Ground-state bootstrap of an anharmonic well in a magnetic field

A spinless particle of unit mass and charge moves in ℝ³, with ħ = 1, in a uniform field B = 1 along z. H = ½(p − A)² + V, with A = ½B(−y, x, 0) and
  V = (x² + y² + z²) + 0.5(x² + y² + z²)² + 2(x²y² + x²z² + y²z²) − 2xyz.
Bound the ground energy E₀ on both sides.

Bounds, including those on V and trial energies, are rounded outwards (lower ones down, upper ones up). Widths and growth factors come from the printed numbers, and keep two significant digits.

Expanded,
  H = 0.5p_x² + 0.5p_y² + 0.5p_z² − 0.5xp_y + 0.5yp_x + 0.5x⁴ + 3x²y² + 3x²z² + 0.5y⁴ + 3y²z² + 0.5z⁴ − 2xyz + 1.125x² + 1.125y² + z².
Means are averaged over the symmetries (x, y) → (−x, −y); (y, z) → (−y, −z) with complex conjugation; (x, y, z) → (y, −x, −z). The equations of motion are
  i[H, x] = p_x + 0.5y
  i[H, y] = p_y − 0.5x
  i[H, z] = p_z
  i[H, p_x] = 0.5p_y − 2x³ − 6xy² − 6xz² + 2yz − 2.25x
  i[H, p_y] = −0.5p_x − 6x²y − 2y³ − 6yz² + 2xz − 2.25y
  i[H, p_z] = −6x²z − 6y²z − 2z³ + 2xy − 2z
and stationarity gives
  O = xp_x: ⟨p_x²⟩ + 0.5⟨xp_y⟩ + 0.5⟨yp_x⟩ − 2⟨x⁴⟩ − 6⟨x²y²⟩ − 6⟨x²z²⟩ + 2⟨xyz⟩ − 2.25⟨x²⟩ = 0
  O = yp_y: ⟨p_y²⟩ − 0.5⟨xp_y⟩ − 0.5⟨yp_x⟩ − 6⟨x²y²⟩ − 2⟨y⁴⟩ − 6⟨y²z²⟩ + 2⟨xyz⟩ − 2.25⟨y²⟩ = 0
  O = zp_z: ⟨p_z²⟩ − 6⟨x²z²⟩ − 6⟨y²z²⟩ − 2⟨z⁴⟩ + 2⟨xyz⟩ − 2⟨z²⟩ = 0
No operator lowers the ground energy, so ⟨O†[H, O]⟩ ≥ 0:
  O = x − iy: −⟨xp_y⟩ + ⟨yp_x⟩ + 0.5⟨x²⟩ + 0.5⟨y²⟩ + 1 ≥ 0
  O = p_x + ip_y: −0.5⟨p_x²⟩ − 0.5⟨p_y²⟩ + 2⟨x³p_y⟩ − 6⟨x²yp_x⟩ + 6⟨xy²p_y⟩ + 6⟨xz²p_y⟩ − 2⟨y³p_x⟩ − 6⟨yz²p_x⟩ + 2⟨xzp_x⟩ − 2⟨yzp_y⟩ + 2.25⟨xp_y⟩ − 2.25⟨yp_x⟩ + 6⟨x²⟩ + 6⟨y²⟩ + 6⟨z²⟩ + 2.25 ≥ 0
  O = p_x − ip_y: 0.5⟨p_x²⟩ + 0.5⟨p_y²⟩ − 2⟨x³p_y⟩ + 6⟨x²yp_x⟩ − 6⟨xy²p_y⟩ − 6⟨xz²p_y⟩ + 2⟨y³p_x⟩ + 6⟨yz²p_x⟩ − 2⟨xzp_x⟩ + 2⟨yzp_y⟩ − 2.25⟨xp_y⟩ + 2.25⟨yp_x⟩ + 6⟨x²⟩ + 6⟨y²⟩ + 6⟨z²⟩ + 2.25 ≥ 0
  O = p_x − ix: −⟨p_x²⟩ + 0.5⟨xp_y⟩ − 0.5⟨yp_x⟩ − 2⟨x⁴⟩ − 6⟨x²y²⟩ − 6⟨x²z²⟩ + 2⟨xyz⟩ + 0.75⟨x²⟩ + 3⟨y²⟩ + 3⟨z²⟩ + 1.625 ≥ 0
  O = p_z − iz: −⟨p_z²⟩ − 6⟨x²z²⟩ − 6⟨y²z²⟩ − 2⟨z⁴⟩ + 2⟨xyz⟩ + 3⟨x²⟩ + 3⟨y²⟩ + ⟨z²⟩ + 1.5 ≥ 0
Products of x and p are Weyl-ordered.

The lowest Landau level and V ≥ −0.001, which a sum of squares proves, give E₀ ≥ 0.499. With mixed moments, H equals 2.55 + Σ v†Gv, where the positive pivots of G's Gaussian elimination show that it is a sum of squares:
  v = (z², y², x², 1), G = [0.5, 0.49, 0.49, −0.386; 0.49, 0.5, 0.492, −0.3875; 0.49, 0.492, 0.5, −0.3875; −0.386, −0.3875, −0.3875, 0.334], pivots ≈ 0.50, 0.020, 0.013, 0.031
    v†Gv = 0.5x⁴ + 0.984x²y² + 0.98x²z² + 0.5y⁴ + 0.98y²z² + 0.5z⁴ − 0.775x² − 0.775y² − 0.772z² + 0.334
  v = (p_z, ixy, iz), G = [0.5, 0.177, −0.94; 0.177, 2.016, −0.334; −0.94, −0.334, 1.772], pivots ≈ 0.50, 2.0, 0.0048
    v†Gv = 0.5p_z² + 2.016x²y² − 0.668xyz + 1.772z² − 0.94
  v = (p_y, ip_x, yz, ixz, iy, x), G = [0.5, −0.128, 0, 0.171, −0.972, −0.25; −0.128, 0.5, −0.171, 0, 0.25, 0.972; 0, −0.171, 2.02, −0.016, 0, −0.333; 0.171, 0, −0.016, 2.02, −0.333, 0; −0.972, 0.25, 0, −0.333, 1.9, 0.487; −0.25, 0.972, −0.333, 0, 0.487, 1.9], pivots ≈ 0.50, 0.47, 2.0, 2.0, 0.010, 0.010
    v†Gv = 0.5p_x² + 0.5p_y² − 0.5xp_y + 0.5yp_x + 2.02x²z² + 2.02y²z² − 1.332xyz + 1.9x² + 1.9y² − 1.944
So E₀ ≥ 2.55.

By themselves, squares O†O with O above weight 2 add nothing, since their leading terms can't cancel. They count in the rows that impose both ⟨O†O⟩ ≥ 0 and ⟨O†[H, O]⟩ ≥ 0. The weights are 1 for x, y and z and 2 for each momentum. The table has the least and greatest ⟨H⟩ that the constraints allow, for all O up to a weight, from exactly checked semidefinite duals. The width between them is relative to E₀ − min V ≈ 3.04.

constraints | free moments | lower | upper | width | seconds
squares only | 12 | 2.59 | none | — | 0.02
both, weight 2 | 13 | 2.59 | 3.83 | 0.41 | 0.05
both, weight 3 | 34 | 3.0375 | 3.070 | 0.011 | 0.2
both, weight 4 | 70 | 3.040116 | 3.04042 | 1.0×10⁻⁴ | 2
both, weight 5 | 138 | 3.04013102 | 3.04013139 | 1.2×10⁻⁷ | 19

A trial state with 24 oscillator states a mode gives E₀ ≤ 3.04013108. With constraints left out at weight 3, each bound's distance from the opposite end of the best interval, [3.04013102, 3.04013108], grows by the factor in brackets:

restriction | lower | upper
momenta appear in no product | 3.0307 (×3.6) | 3.65 (×20)
no O above weight 2 mixes variables | 2.75 (×110) | 3.53 (×16)
⟨O†[H, O]⟩ ≥ 0 only to weight 2, stationarity kept | 2.59 (×170) | 3.83 (×26)
⟨O†O⟩ only to weight 2 | 2.59 (×170) | 3.82 (×26)

With ⟨H⟩ at most the trial state's energy, the constraints bound other means, beside uncertified values.

mean of | certified at weight 3 | an optimum with squares only
L = xp_y − yp_x | [−0.0004, 0.0025] | 0 within 10⁻⁴
x² + y² | [0.4167, 0.4205] | 0.51
(x² + y²)² | [0.334, 0.346] | 0.40

The trial states (x + iy)ᵐ exp(−(x² + y²)/4v − z²/0.84) have energies
  m = 0: 0.25/v + 365983/420000 + 3.51v + 6v² ≤ 3.064 at v = 0.2
  m = 1: 0.5/v + 155983/420000 + 7.02v + 18v² ≤ 4.987 at v = 0.19
At B = 0, weight 3 and a trial state put the ground energy in [2.9848, 2.9876], so the diamagnetic shift is in [0.05253, 0.05534]. In other fields, at weight 3:

B | E₀ | ⟨xp_y − yp_x⟩
0.5 | [2.998, 3.032] | [−0.005, 0.008]
1.5 | [3.102, 3.133] | [−0.003, 0.010]
2 | [3.190, 3.219] | [−0.003, 0.011]